Bound states of a network with six attractive vertices and two leads

The wires are BC, CE, EH, GH, GL of length 1; AD, CF, EK, FI, IK, IL of length 2; AB, DG, HJ of length 3. Half-infinite leads start at B and I. A continuous ψ has the energy ∫ψ′² + Σαψ(vertex)², with α = −1 at A, B, C, F, K and L; α = 0 at E, G, H and I; α = 2 at D and J. Count the levels λ = −κ² below the continuum, and bound them.

Bounds on λ and κ are rounded outwards (lower ones down, upper ones up), and for the supersolution κ coth κℓ is rounded down and κ/sinh κℓ up. Percentages and factors come from the printed bounds, and are rounded up.

For given vertex values, named after the vertices, the least energy is approached with ψ linear on the wires and nearly constant on the leads:

−A²/6 + B²/3 + 3C²/2 + 17D²/6 + 5E²/2 + 7G²/3 + 7H²/3 + 3I²/2 + 7J²/3 + L²/2 − 2AB/3 − AD − 2BC − 2CE − CF − 2DG/3 − 2EH − EK − FI − 2GH − 2GL − 2HJ/3 − IK − IL
= (7/3)(J − H/7)² − (1/6)(A + 2B + 3D)² + (B − C + D)² + (10/3)(D + 3C/10 − G/10)² + (16/7)(H − 7E/16 − 7G/16)² + (1/2)(L − 2G − I)² + (1/5)(C − 5E − 5F/2 + G/2)² − (47/16)(E + 40F/47 − G/47 + 8K/47)² + (165/188)(F + 37G/165 − 94I/165 + 16K/33)² − (38/165)(G + 293I/76 + 35K/76)² + (629/152)(I + 23K/629)² − (49/629)K².

With four negative squares, there are exactly four negative levels.

Cutting every wire at its midpoint lowers all levels, and forcing ψ = 0 at a vertex's neighbours raises the lowest. Either way, each attractive vertex is left at the centre of a star, whose κ solves one equation.

vertex | cut star | pinned star
A | κ[tanh(κ) + tanh(3κ/2)] = 1, κ ≤ 0.714 | κ[coth(2κ) + coth(3κ)] = 1, κ ≥ 0.323
B | κ[1 + tanh(κ/2) + tanh(3κ/2)] = 1, κ ≤ 0.524 | unbound: Σ1/ℓ = 4/3 ≥ 1
C | κ[2 tanh(κ/2) + tanh(κ)] = 1, κ ≤ 0.745 | unbound: Σ1/ℓ = 5/2 ≥ 1
F, K | κ[2 tanh(κ)] = 1, κ ≤ 0.772 | unbound: Σ1/ℓ = 1 ≥ 1
L | κ[tanh(κ/2) + tanh(κ)] = 1, κ ≤ 0.888 | unbound: Σ1/ℓ = 3/2 ≥ 1

So −0.789 ≤ λ₁ ≤ −0.104.

For given vertex values, the least energy plus κ²∫ψ² is a quadratic form. Its matrix Q has the diagonal α + κ×(leads) + Σκ coth κℓ and the off-diagonals −κ/sinh κℓ. At κ = 0.58, (κ coth κℓ, κ/sinh κℓ) is (1.109, 0.947) for ℓ = 1; (0.706, 0.404) for ℓ = 2; (0.616, 0.211) for ℓ = 3. Rounded down and applied to (49, 58, 69, 8, 39, 100, 22, 21, 32, 2, 70, 42), Q gives

A: 0.322×49 − 0.211×58 − 0.404×8 = 0.308
B: 1.305×58 − 0.211×49 − 0.947×69 = 0.008
C: 1.924×69 − 0.947×(58 + 39) − 0.404×100 = 0.497
D: 3.322×8 − 0.404×49 − 0.211×22 = 2.138
E: 2.924×39 − 0.947×(69 + 21) − 0.404×70 = 0.526
F: 0.412×100 − 0.404×(69 + 32) = 0.396
G: 2.834×22 − 0.211×8 − 0.947×(21 + 42) = 0.999
H: 2.834×21 − 0.947×(39 + 22) − 0.211×2 = 1.325
I: 2.698×32 − 0.404×(100 + 70 + 42) = 0.688
J: 2.616×2 − 0.211×21 = 0.801
K: 0.412×70 − 0.404×(39 + 32) = 0.156
L: 0.815×42 − 0.947×22 − 0.404×32 = 0.468

Such a positive vector with no negative row (a supersolution) makes Q positive semidefinite, so λ₁ ≥ −0.3364. In general Q has one negative pivot for each level below −κ². Take the pivots from A to L.

At κ = 0.575 they are 0.316, 1.15, 1.14, 2.69, 2.12, 0.206, 2.81, 1.97, 1.84, 2.59, 0.105, 0.0052, and at 0.574 the negative one is L's −0.035, so −0.3307 ≤ λ₁ ≤ −0.3294.
At κ = 0.444 they are 0.135, 0.551, 0.054, −37.6, 2.98, 0.293, 2.61, 2.00, 1.65, 2.48, 0.072, 0.0099, and at 0.443 the negative ones are D's −74 and L's −0.016, so −0.19714 ≤ λ₂ ≤ −0.19624.
At κ = 0.308 they are −0.015, 6.34, 1.47, 3.41, 1.71, −0.197, 2.47, 1.83, 2.94, 2.37, 0.052, 0.0010, and at 0.307 the negative ones are A's −0.016, F's −0.20 and L's −0.0036, so −0.09487 ≤ λ₃ ≤ −0.09424.
At κ = 0.166 they are −0.121, 1.38, 0.818, 2.58, 0.825, −1.24, 2.35, 1.59, 1.83, 2.29, −0.108, 0.00053, and at 0.165 the negative ones are A's −0.12, F's −1.3, K's −0.11 and L's −0.00058, so −0.02756 ≤ λ₄ ≤ −0.02722.

Against those upper bounds, κ² of the deepest cut stars overstates the binding energies by at most a factor of 2.4, a factor of 3.1, a factor of 6.4 and a factor of 21, and the supersolution, with κ set just above the numerical ground state's, overstates the first by at most 2.2%.